Bounds on ground-state correlations in the t–J model on the zigzag ladder at n = 1/2

Spin-½ electrons move on an infinite one-dimensional lattice, and the operators c are projected so that no site is doubly occupied. The bonds are of two types:
  α (first neighbours): j–(j+1), with t = −1, J = 0.5
  β (second neighbours): j–(j+2), with t = −0.3, J = 0.04
Each site has four bonds.

  H = Σ_bonds [−t T_ij + J(S_i·S_j − (1/4) n_i n_j)],

with T_ij = Σ_σ (c†_iσ c_jσ + h.c.), n_i = n_i↑ + n_i↓ and S_i the spin at i. There are n = 1/2 electrons per site, and e is the ground-state energy per site. What can be proved about ⟨n_0 n_1⟩ and ⟨T_01⟩ and about other local means, in any ground state averaged over the translations and point symmetries of H?

Bounds and proved ranges are rounded outwards (lower ends down, upper ends up), and a tiny safety margin can shift even round values. Percentages and ratios come from the printed numbers.

Averaging also over spin rotations changes none of the means bounded here. The state's expectation values (moments) have the given density, and obey four more kinds of constraint. Minimizing and maximizing a mean over all symmetric moments that do so is a semidefinite program, whose dual certifies the range.

Positivity: ⟨O†O⟩ ≥ 0 for every O on one bond, and for all linear combinations of the following. Operators are taken from windows: those of radius 0 to 4, counted in bonds, around the sites 0 1 hold 2, 6, 10, 14 and 18 sites. The largest supplies c_i. That of radius 1 supplies S_i; n_i; c†_i c_j; c_i c_j; ñ_i c_j; S_i c_j; S_i S_j; S_i c_l; ñ_i c_l. Here a pair i, j is a bond; l is two bonds from i; ñ_i = n_i − 2/3. Adjoints and all spin components are included. Positivity is also imposed for all O on the sites 0 1 2 3 4. These involve 540 moments and give e ≥ −0.6559.

Energy: a ground state lies below every trial state. Uncorrelated sites, filled at random, have energy −0.03375. A Fermi sea with one fixed spin direction on each site (a net spin of 0.25 per site) gives e ≤ −0.6366. Matrix-product states of bond dimension 16 and 40 give e ≤ −0.6365 and −0.6366, the last with Sᶻ = 1/4 per cell. So the moments' energy is held below −0.6366.

Stationarity: ⟨[H, O]⟩ = 0 for every number-conserving O. A search among O of low degree gave eight independent equations with no new moments.

Stability: the state is a ground state of H − μN for some chemical potential μ, so ⟨O†[H − μN, O]⟩ ≥ 0. This is imposed for linear combinations of one-site operators from the window of radius 1. Since μ is unknown, they have to conserve N. For Hermitian O it is the sum rule ⟨[O, [H, O]]⟩ ≥ 0:
  O = n_0 gives −2⟨T_01⟩ − 0.6⟨T_02⟩ ≥ 0;
  O = Sᶻ_0 gives −0.5⟨T_01⟩ − (2/3)⟨S_0·S_1⟩ − 0.15⟨T_02⟩ − (4/75)⟨S_0·S_2⟩ ≥ 0.

The table has the proved ranges as constraints are added, and then as some are weakened again.
constraints | ⟨n_0 n_1⟩ | ⟨T_01⟩ | seconds
single bonds and energy | 0.0000 to 0.4423 | −1.000 to −0.115 | <0.1
positivity and energy | 0.1066 to 0.1758 | −0.667 to −0.598 | 5
+ stationarity | 0.1272 to 0.1648 | −0.665 to −0.599 | 4
+ stability | 0.1272 to 0.1648 | −0.665 to −0.599 | 4
no energy ceiling | 0.0676 to 0.5001 | −0.665 to 0.033 | 3
no energy ceiling and no stability | 0.0634 to 0.5001 | −0.665 to 0.665 | 3
For ⟨n_0 n_1⟩, stationarity narrows the range by 46%. With no ceiling it is 12 times as wide. For ⟨T_01⟩, stationarity narrows the range by 4.3%. With no ceiling it is 11 times as wide, and there stability cuts 48% of the range.

With all constraints, the proved ranges are these, beside uncertified values.
mean | bonds apart | proved range | best trial state
⟨T_01⟩ | 1 | −0.665 to −0.599 | −0.637
⟨T_02⟩ | 1 | −0.088 to 0.227 | 0.000
⟨T_04⟩ | 2 | −0.338 to 0.181 | 0.000
⟨T_03⟩ | 2 | −0.095 to 0.374 | 0.212
⟨T_05⟩ | 3 | −0.340 to 0.284 | −0.127
⟨S_0·S_1⟩ | 1 | −0.044 to 0.041 | 0.037
⟨S_0·S_2⟩ | 1 | −0.106 to 0.065 | 0.063
⟨S_0·S_3⟩ | 2 | −0.142 to 0.064 | 0.060
⟨S_0·S_4⟩ | 2 | −0.207 to 0.076 | 0.063
⟨S_0·S_5⟩ | 3 | −0.284 to 0.249 | 0.061
⟨n_0 n_1⟩ | 1 | 0.1272 to 0.1648 | 0.1487
⟨n_0 n_2⟩ | 1 | 0.232 to 0.267 | 0.250
⟨n_0 n_3⟩ | 2 | 0.201 to 0.259 | 0.239
⟨n_0 n_4⟩ | 2 | 0.188 to 0.308 | 0.250
⟨n_0 n_5⟩ | 3 | 0.111 to 0.349 | 0.246

The sign of the spin correlation is left open for ⟨S_0·S_1⟩, ⟨S_0·S_2⟩, ⟨S_0·S_3⟩, ⟨S_0·S_4⟩ and ⟨S_0·S_5⟩. The ranges prove, for instance, ⟨n_0 n_2⟩ > ⟨n_0 n_1⟩. The energy itself is known to 3.2% of the 0.6029 gained over the uncorrelated sites: −0.6559 ≤ e ≤ −0.6366.